A sum of squares for two coupled anharmonic coordinates

(a) A particle in two dimensions has H = −∇² + V with V = x²y²/2 + x²/4 + y² (ħ²/2m = 1). E₀ is its lowest energy. Enclose E₀ between a sum of squares and a Gaussian.
(b) As in (a), with V = x²y²/2 + x²/4 + 2y².

Bounds are rounded outwards (lower ones down, upper ones up). Gaps and percentages come from the rounded numbers as printed.

(a) For any real vector field W, H = ΣAᵢ†Aᵢ + U with Aᵢ = ∂ᵢ + Wᵢ and U = V + div W − |W|². So E₀ ≥ min U.

W = (x/2, y/2) has div W = 1 and |W|² = x²/4 + y²/4, so
  U = x²y²/2 + 3y²/4 + 1
and E₀ ≥ 1.

W = (x/2, y) has div W = 3/2 and |W|² = x²/4 + y², so
  U = x²y²/2 + 3/2
and E₀ ≥ 3/2 = 1.5.

Upper bound. Let ψ² be Gaussian with variances (α, β) and mean 0, so that its kinetic energy is 1/(4α) + 1/(4β). Here ⟨V⟩ = αβ/2 + α/4 + β. With α = 3/4 and β = 1/2, E₀ ≤ (1/3 + 1/2) + (3/16 + 3/16 + 1/2) = 41/24 < 1.709.

So 1.500 ≤ E₀ ≤ 1.709, a gap of 12% of the zero-point energy. Numerically (uncertified) E₀ ≈ 1.6822. On the same scale the lower bounds 1.000 and 1.500 miss it by 41% and 11%, and the upper by 1.6%.

(b) W = (x/2, y/2) has div W = 1 and |W|² = x²/4 + y²/4, so
  U = x²y²/2 + 7y²/4 + 1
and E₀ ≥ 1.

W = (x/2, 141y/100) has div W = 191/100 and |W|² = x²/4 + 19881y²/10000, so
  U = x²y²/2 + 119y²/10000 + 191/100
and E₀ ≥ 191/100 = 1.91.

Upper bound. Here ⟨V⟩ = αβ/2 + α/4 + 2β. With α = 2/3 and β = 1/3, E₀ ≤ (3/8 + 3/4) + (1/9 + 1/6 + 2/3) = 149/72 < 2.070.

So 1.910 ≤ E₀ ≤ 2.070, a gap of 7.8% of the zero-point energy. Numerically (uncertified) E₀ ≈ 2.0552. On the same scale the lower bounds 1.000 and 1.910 miss it by 51% and 7.1%, and the upper by 0.72%.